Borromean windows of AABC and its parts, in soft-core wells

Particles move in the three-dimensional continuum at zero total momentum, with H = Σkᵢpᵢ² + gΣxᵢⱼ v(rᵢⱼ), p = −i∇ and v(r) = 4 exp(−(r/0.3)²) − exp(−r²). Here k = ħ²/2m is 1/10 for A, 1/4 for B and 1 for C, and x is 0.29 for AA, 1 for AB, 3.1 for AC and 3.6 for BC. Like particles are bosons. For AAB, AAC, ABC and AABC, numbered as written, bound the critical g above which H has negative spectrum. Which can be bound while none of their parts is?

Bounds are rounded outwards (lower ones down, upper ones up), which can only narrow a proved window. The table's ratios come from the printed bounds, and are also rounded outwards.

Counting nodes at zero energy shows that p² + gv first binds at g₀ ∈ [3.2572, 3.2573]. So a pair binds at g₀(kᵢ + kⱼ)/x, which is in [2.246, 2.247] for AA, [1.140, 1.141] for AB, [1.155, 1.156] for AC and [1.130, 1.132] for BC.
If the kinetic energy T is at least Σaᵢⱼpᵢⱼ², with each pᵢⱼ conjugate to rᵢⱼ, then H ≥ 0 for g ≤ g₀ min(a/x). The naive shares (kᵢ + kⱼ)/(number of bodies − 1) drop each pair's overall motion, and Hall and Post's (kᵢ + kⱼ)(mᵢ + mⱼ)/Σm do not. Better still, take a simplex with squared edges Dᵢⱼ, put (Dⱼₗ − Dᵢₗ)/2Dᵢⱼ of each spectator's pₗ into pᵢⱼ, match T whenever pᵢ = −pⱼ and the rest vanish, and tune D until a is nearly proportional to x. Shares and their equations are exact rationals, used unrounded, and decimals of a/x are rounded down. In the other direction, a trial state has negative energy above g = ⟨T⟩/⟨−Σxv⟩.

AAB. For AA and AB, the naive a/x = (10/29, 7/40) gives 0.570, and Hall and Post's (0.5747, 0.2041) gives 0.664. Edges D₁₂ = 31 and D₁₃ = 32 give p₁₂ = (p₁ − p₂)/2 and p₁₃ = (p₁ − p₃)/2 + (1/64)p₂. Matching needs
a₁₂ + 0.4692 a₁₃ ≈ 0.2
(1/4) a₁₂ + 1.2659 a₁₃ ≈ 0.35
so T ≈ 0.07744 p₁₂² + 0.2612 (p₁₃² + p₂₃²). Now a/x ≥ (0.2670, 0.2611), and nothing binds up to 0.850.

AAC. For AA and AC, the naive a/x = (10/29, 0.1774) gives 0.577, and Hall and Post's (0.6568, 0.1858) gives 0.605. Edges D₁₂ = 9 and D₁₃ = 15 give p₁₂ = (p₁ − p₂)/2 and p₁₃ = (p₁ − p₃)/2 + (1/5)p₂. Matching needs
a₁₂ + (9/50) a₁₃ = 1/5
(1/4) a₁₂ + (149/100) a₁₃ = 11/10
so T = (20/289) p₁₂² + (210/289) (p₁₃² + p₂₃²). Now a/x ≥ (0.2386, 0.2344), and nothing binds up to 0.763.

ABC. For AB, AC and BC, the naive a/x = (7/40, 0.1774, 0.1736) gives 0.565, and Hall and Post's (0.3266, 0.2602, 0.1157) gives only 0.376. Edges D₁₂ = 34, D₁₃ = 56 and D₂₃ = 61 give p₁₂ = (p₁ − p₂)/2 + (5/68)p₃, p₁₃ = (p₁ − p₃)/2 + (27/112)p₂ and p₂₃ = (p₂ − p₃)/2 + (11/61)p₁. Matching needs
a₁₂ + 0.0670 a₁₃ + 0.1022 a₂₃ ≈ 0.35
0.1819 a₁₂ + a₁₃ + 0.4628 a₂₃ ≈ 1.1
0.3289 a₁₂ + 0.5492 a₁₃ + a₂₃ ≈ 1.25
so T ≈ 0.2222 p₁₂² + 0.6903 p₁₃² + 0.7978 p₂₃². Now a/x ≥ (0.2221, 0.2226, 0.2216), and nothing binds up to 0.721.

AABC. For AA, AB, AC and BC, the naive a/x = (0.2298, 0.1166, 0.1182, 0.1157) gives 0.376, and Hall and Post's (16/29, 0.1960, 0.1561, 0.06944) gives only 0.226. Edges D₁₂ = 27, D₁₃ = 31, D₁₄ = 47 and D₃₄ = 51 give p₁₂ = (p₁ − p₂)/2, p₁₃ = (p₁ − p₃)/2 + (2/31)(p₂ + p₄), p₁₄ = (p₁ − p₄)/2 + (10/47)(p₂ + p₃) and p₃₄ = (p₃ − p₄)/2 + (8/51)(p₁ + p₂). Matching needs
a₁₂ + 0.3793 a₁₃ + 0.1650 a₁₄ ≈ 0.2
(1/4) a₁₂ + 1.3187 a₁₃ + 0.0825 a₁₄ + 0.1177 a₃₄ ≈ 0.35
(1/4) a₁₂ + 0.1896 a₁₃ + 1.5080 a₁₄ + 0.4315 a₃₄ ≈ 1.1
0.6374 a₁₃ + 1.0161 a₁₄ + a₃₄ ≈ 1.25
so T ≈ 0.04911 p₁₂² + 0.1689 (p₁₃² + p₂₃²) + 0.5262 (p₁₄² + p₂₄²) + 0.6077 p₃₄². Now a/x ≥ (0.1693, 0.1689, 0.1697, 0.1688), and nothing binds up to 0.549.

Sums of correlated Gaussians (their number and time in brackets) give upper bounds. The last column is the critical g relative to the g at which one of the cluster's pairs first binds, so it is at most 1.
cluster | critical g ≥ | ≤, small basis | ≤, large basis | ratio
AAB | 0.850 | 1.014 (8, 0.2 s) | 1.006 (32, 1.4 s) | [0.744, 0.883]
AAC | 0.763 | 0.915 (8, 0.2 s) | 0.911 (32, 1.4 s) | [0.660, 0.789]
ABC | 0.721 | 0.880 (8, 0.1 s) | 0.865 (32, 0.6 s) | [0.636, 0.766]
AABC | 0.549 | 0.703 (10, 0.3 s) | 0.696 (48, 4.1 s) | [0.484, 0.616]
AAB is bound with no bound part for 1.006 < g ≤ 1.140. AAC is bound with no bound part for 0.911 < g ≤ 1.155. ABC is bound with no bound part for 0.865 < g ≤ 1.130. AABC is bound with no bound part for 0.696 < g ≤ 0.721.